Relaxation rate of a kinetically constrained spin chain

In equilibrium the sites of an infinite chain independently hold 0 or 1, with probabilities 1/2 and 1/2. Site i is redrawn at rate 1 in the surroundings 0·00, 0·01, 0·10 and at rate 2 in the surroundings 0·11, 1·00, 1·11 (the dot is site i), and is frozen otherwise. Bound the generator's gap Δ.

All bounds are rounded outwards (lower ones down, upper ones up). The percentage width comes from the printed bounds, as does the percentage after “at least”, which is rounded down.

Minus the generator is H = Σhᵢ, where hᵢ = g(1 − average over site i), and the rate g depends on the context, which is written with a dot for that site. A site with 11 on its right is always mobile, so that string can spread to free any site, and only constants are invariant.

On 2 free sites (in parentheses) between fixed ones, the slowest blocks of H are
0(00,01,10,11)01: [[2,−1,−1,0], [−1,2,0,−1], [−1,0,1,0], [0,−1,0,1]]/2, characteristic polynomial x(x − 1)(2x² − 4x + 1), eigenvalues 0, (2 − √2)/2, 1, (2 + √2)/2
0(00,01,10,11)10: [[2,−1,−1,0], [−1,3,0,−2], [−1,0,1,0], [0,−2,0,2]]/2, characteristic polynomial x(4x³ − 16x² + 17x − 4), eigenvalues 0, 0.329, 1.26, 2.41
1(00,01,10,11)00: [[3,−1,−2,0], [−1,1,0,0], [−2,0,4,−2], [0,0,−2,2]]/2, characteristic polynomial x(2x³ − 10x² + 13x − 4), eigenvalues 0, 0.449, 1.43, 3.12
1(00,01,10)01 (and 1 more with this spectrum): [[3,−1,−2], [−1,1,0], [−2,0,2]]/2, characteristic polynomial x(2x² − 6x + 3), eigenvalues 0, (3 − √3)/2, (3 + √3)/2
1(00,01,10,11)11: [[1,−1,0,0], [−1,2,0,−1], [0,0,1,−1], [0,−1,−1,2]], characteristic polynomial x(x − 2)(x² − 4x + 2), eigenvalues 0, 2 − √2, 2, 2 + √2

On 3 free sites, the slowest blocks of H are
0(000,001,010,011,100,101,110,111)10: [[3,−1,−1,0,−1,0,0,0], [−1,4,0,−2,0,−1,0,0], [−1,0,2,0,0,0,−1,0], [0,−2,0,4,0,0,0,−2], [−1,0,0,0,2,−1,0,0], [0,−1,0,0,−1,4,0,−2], [0,0,−1,0,0,0,1,0], [0,0,0,−2,0,−2,0,4]]/2, characteristic polynomial x(16x⁷ − 192x⁶ + 916x⁵ − 2236x⁴ + 2974x³ − 2102x² + 695x − 72), eigenvalues 0, 0.179, 0.718, 1.10, 1.58, …
1(000,001,010,011,100,101,110,111)01: [[4,−1,−1,0,−2,0,0,0], [−1,2,0,−1,0,0,0,0], [−1,0,1,0,0,0,0,0], [0,−1,0,3,0,0,0,−2], [−2,0,0,0,5,−1,−2,0], [0,0,0,0,−1,1,0,0], [0,0,0,0,−2,0,2,0], [0,0,0,−2,0,0,0,2]]/2, characteristic polynomial x(16x⁷ − 160x⁶ + 608x⁵ − 1120x⁴ + 1060x³ − 508x² + 111x − 8), eigenvalues 0, 0.136, 0.378, 0.662, 0.895, …

A short certificate, checked exactly, is M = 0.18{h₁,h₂} + 0.3{h₂,h₃} + 0.32{h₃,h₄} + 0.2{h₄,h₅} + 0.35{h₁,h₃} + 0.29{h₂,h₄} + 0.36{h₃,h₅} + 0.4{h₁,h₄} + 0.6{h₂,h₅} + {h₁,h₅} + ΣᵢΣ_P aᵢ(P) g(P) Pᵢ ≥ 0, where h = Σg(P) P, with one projector P for each context:
context | g | a₁, a₂, a₃, a₄, a₅ | g − Σa
0·00 | 1 | 0, 0.01, 0.3, 0.3, 0.15 | 0.24
0·01 | 1 | −0.09, 0.1, 0.25, 0.3, 0.2 | 0.24
0·10 | 1 | −0.07, 0, 0.4, 0.3, 0.13 | 0.24
0·11 | 2 | 0.3, 0.3, 0.5, 0.5, 0.16 | 0.24
1·00 | 2 | 0.45, 0.44, 0.6, 0.2, 0.07 | 0.24
1·11 | 2 | 0.3, 0.4, 0.6, 0.23, 0.23 | 0.24
The anticommutators have total weight 1 at each distance up to 4, as in H², and farther terms commute and have products ≥ 0. So the translates of M add up to at most H² − 0.24H, and Δ ≥ 0.24.

Upper bounds. A test function Σₓe^(ikx)uₓ gives Δ ≤ f/S, its Dirichlet form over its variance, per site. Below, [w] is 1 where the string w occurs and 0 elsewhere. For u = [010] at k = π, f sums probability × rate × |change|² over one direction of each move that contributes: 0(1→0)0 1/8 × 1/2 × 1; 0(1→0)10 1/16 × 1/2 × 1; 01(1→0)00 1/32 × 1 × 1; 01(1→0)11 1/32 × 1 × 1. S is the Fourier sum of the covariances at all distances. The best few distinct bounds from each length of string, with k the best multiple of π/2 or π/3 for each u:
u | mean | covariance at distance 0, 1, … | k | S | f | Δ ≤
[0] | 1/2 | 1/4 | 0 | 1/4 | 9/32 | 9/8
[00] | 1/4 | 3/16, 1/16 | 0 | 5/16 | 13/32 | 13/10
[10] | 1/4 | 3/16, −1/16 | π | 5/16 | 3/8 | 6/5
[010] | 1/8 | 7/64, −1/64, 1/64 | π | 11/64 | 5/32 | 10/11
[110] | 1/8 | 7/64, −1/64, −1/64 | π/2 | 9/64 | 5/32 | 10/9
[1010] | 1/16 | 15/256, −1/256, 3/256, −1/256 | π | 25/256 | 3/32 | 24/25
[11010] | 1/32 | 31/1024, −1/1024, −1/1024, −1/1024, … | π/3 | 17/512 | 5/128 | 20/17
[101010] | 1/64 | 63/4096, −1/4096, 15/4096, −1/4096, … | π | 105/4096 | 37/1024 | 148/105
Optimizing u on 2, 3, 7, 9 sites (2, 4, 64, 256 parameters, 0.4 s) gives Δ ≤ 1.09, 0.851, 0.603, 0.600 at k = π, 29π/48, 25π/48, 25π/48.

Lower bounds. Let εₘ be the least nonzero level of m consecutive terms with the worst fixed boundary. Terms more than 2 apart commute, so their products are ≥ 0, and ‖h‖ ≤ 2. Squaring the block and adding its translates, as Knabe did, then gives Δ ≥ (mεₘ − 2² × 2)/(m − 2), which no length below makes positive. More flexibly, a semidefinite program makes Σᵢⱼhᵢhⱼ/(m − |i − j|) − γΣhᵢ/m + Y⊗1 − 1⊗Y ≥ 0 on the block, where Y acts on the excited states of m − 1 terms, within each class of strings that they connect. Over all translates Y cancels and only distant products are missing, so H² ≥ γH and Δ ≥ γ.
m | largest matrix | εₘ ≥ | that boundary | unknowns in Y | γ | seconds
3 | 8 | 0.1355 | 1…01 | 42 | fails (≈ −0.18) | 0.02
4 | 16 | 0.1064 | 1…10 | 217 | 0.342 | 0.05
5 | 32 | 0.1201 | 1…10 | 960 | 0.545 | 0.3
6 | 64 | 0.1226 | 1…10 | 3968 | 0.587 | 10
7 | 128 | 0.1227 | 1…10 | – | not run | 0.06
8 | 256 | 0.1227 | 1…10 | – | not run | 0.3

What mattered at m = 5. Each version of that inequality is limited by a worst block state (uncertified), whose products at distance 0, 1, … add up to about the best γ, in units of its energy. With Y = 0 it has 15, 17, 25, 41, 2% of its energy on successive terms, whereas Y forces equal shares.
version | % of its energy in the leading contexts | products by distance | γ
Y = 0 | 0·01: 41, 1·00: 22, 0·10: 18, 1·11: 14, the rest: 5 | 1.389, −0.718, −0.944, 0.070, 0.010 | none
no products beyond distance 2 | 1·00: 25, 0·01: 22, 1·11: 20, 0·00: 18, the rest: 15 | 1.493, −0.352, −0.965 | 0.175
full | 1·00: 26, 0·01: 23, 1·11: 21, 0·00: 17, the rest: 13 | 1.505, −0.331, −0.820, 0.135, 0.056 | 0.545

So 0.587 ≤ Δ ≤ 0.600, a width of 2.2% of the upper bound. The level ε₈ ≤ 0.1228, with ≈0, ≈0, 0.2, 1.2, 12.2, 39.1, 37.2, 10.1% of its energy on successive terms, lies at least 79% below Δ: the ends put it inside the bulk gap.